Temple and Lehmann bounds for the Morse potential in the d wave

In the continuum in three dimensions, H = −∇² + V(r) (ħ = 1, mass ½), with V(r) = 80(2e^(−2r) − 2e^(−r)). Bound the lowest level E with ℓ = 2, using N-term polynomials in r times r³ e^(−3r) or in r² times r³ e^(−1.25r²) as reduced radial functions. Errors are relative to the binding energy.

Bounds are rounded outwards (lower ones down, upper ones up), and Temple's parameter ρ is rounded down. Errors and the gap come from the printed numbers.

Temple's bound, E ≥ ⟨H⟩ − σ²/(ρ − ⟨H⟩) with σ² = ⟨H²⟩ − ⟨H⟩², follows from (H − E)(H − ρ) ≥ 0. It needs a ρ above ⟨H⟩ and no higher than the rest of this sector's spectrum. Interval arithmetic shows V + 6/r² ≥ −0.252 + 1.6854/sinh²(0.53r) − 48.135024 sech²(0.53r). That Pöschl–Teller potential, a constant plus α²s(s − 1)/sinh²(αr) − α²b(b + 1) sech²(αr) with α = 0.53, s = 3 and b = 12.6, adds −α²(b − s − 2n)² to that constant for n nodes. It therefore has its second level at −0.252 − (0.53·7.6)² ≈ −16.477, so take ρ = −16.5. For reference, node counting gives −25.252720 < E < −25.252719. The tables give the N-term Ritz upper bound, that state's variance and Temple bound, and Lehmann's lower bound. Brackets give errors from the middle of the node count's interval.

For u = r³ e^(−3r), Hu/u = 18/r − 9 − 160e^(−r) + 160e^(−2r). ⟨1/r⟩ = 1, ⟨e^(−r)⟩ = 279936/823543 ≈ 0.3399167 and ⟨e^(−2r)⟩ = 2187/16384 ≈ 0.1334839, so ⟨H⟩ ≈ −24.02925. The square is 324/r² − 324/r + 81 − 5760e^(−r)/r + 2880e^(−r) + 5760e^(−2r)/r + 22720e^(−2r) − 51200e^(−3r) + 25600e^(−4r), so ⟨H²⟩ ≈ 388.800 − 324.000 + 81.000 − 2284.240 + 978.960 + 1025.156 + 3032.754 − 2996.616 + 716.636 ≈ 618.450 and σ² ≈ 41.045. Temple subtracts 41.045/7.5292 ≈ 5.451.
With u normalized and ru added, the matrices of 1, H and H² are S ≈ [[1, 1.16667], [1.16667, 1.55556]], H ≈ [[−24.0292, −28.1989], [−28.1989, −35.4684]] and G ≈ [[618.45, 699.082], [699.082, 846.055]]. From the unrounded entries, Ritz's equation is λ² + 36.2560λ + 293.661 ≈ 0. Lehmann's bound, the best Temple bound in the span, is the root below ρ of det(G − ρH − λ(H − ρS)), here λ² + 7.16535λ − 514.438 ≈ 0.
N | Ritz | its σ² | its Temple bound | Lehmann
1 | −24.0 (5.0%) | 41.0 | −29.5 (17%) | −29.5 (17%)
2 | −24.0 (5.0%) | 36.9 | −29.0 (15%) | −26.6 (5.3%)
3 | −24.979 (1.1%) | 6.07 | −25.70 (1.8%) | −25.56 (1.2%)
4 | −25.174 (0.31%) | 6.93 | −25.98 (2.9%) | −25.56 (1.2%)
6 | −25.229 (0.094%) | 0.989 | −25.343 (0.36%) | −25.296 (0.17%)
8 | −25.2495 (0.013%) | 0.554 | −25.313 (0.24%) | −25.277 (0.096%)
At N = 8 (80 ms), the Ritz state's innermost 1% of probability carries 83% of σ², and its outermost 1% carries 3%.

For u = r³ e^(−1.25r²), Hu/u = 17.5 − 6.25r² − 160e^(−r) + 160e^(−2r). ⟨r²⟩ = 7/5 = 1.4, ⟨e^(−r)⟩ ≈ 0.334481103 and ⟨e^(−2r)⟩ ≈ 0.122129016, so ⟨H⟩ ≈ −25.226334. The square is 306.25 − 218.75r² + 39.0625r⁴ − 5600e^(−r) + 2000r²e^(−r) + 31200e^(−2r) − 2000r²e^(−2r) − 51200e^(−3r) + 25600e^(−4r), so ⟨H²⟩ ≈ 306.2500 − 306.2500 + 98.4375 − 1873.0942 + 796.0734 + 3810.4253 − 247.5371 − 2471.9823 + 524.9486 ≈ 637.2712 and σ² ≈ 0.9033. Temple subtracts 0.9033/8.726 ≈ 0.1035.
Adding r²u gives S ≈ [[1, 1.4], [1.4, 2.52]], H ≈ [[−25.2263, −35.1329], [−35.1329, −57.4239]] and G ≈ [[637.271, 884.389], [884.389, 1357.75]]. From the unrounded entries, Ritz's equation is λ² + 40.39657λ + 382.6289 ≈ 0. Lehmann's is λ² + 38.36816λ + 330.2598 ≈ 0.
N | Ritz | its σ² | its Temple bound | Lehmann
1 | −25.226 (0.11%) | 0.903 | −25.330 (0.31%) | −25.330 (0.31%)
2 | −25.232 (0.082%) | 0.867 | −25.332 (0.31%) | −25.330 (0.31%)
3 | −25.2329 (0.078%) | 0.8745 | −25.334 (0.32%) | −25.330 (0.31%)
4 | −25.2428 (0.039%) | 0.532 | −25.304 (0.20%) | −25.296 (0.17%)
6 | −25.2504 (0.0092%) | 0.168 | −25.270 (0.068%) | −25.269 (0.064%)
8 | −25.252193 (0.0021%) | 0.04995 | −25.2580 (0.021%) | −25.2577 (0.020%)
At N = 8 (1.6 s), the Ritz state's innermost 1% of probability carries 53% of σ², and its outermost 1% carries 11%. The node count's ρ = −15.39 would take Lehmann's bound to −25.2540 (0.0051%).

With ρ = −16.5, the tables give at best −25.2577 ≤ E ≤ −25.252193, a gap of 0.022%.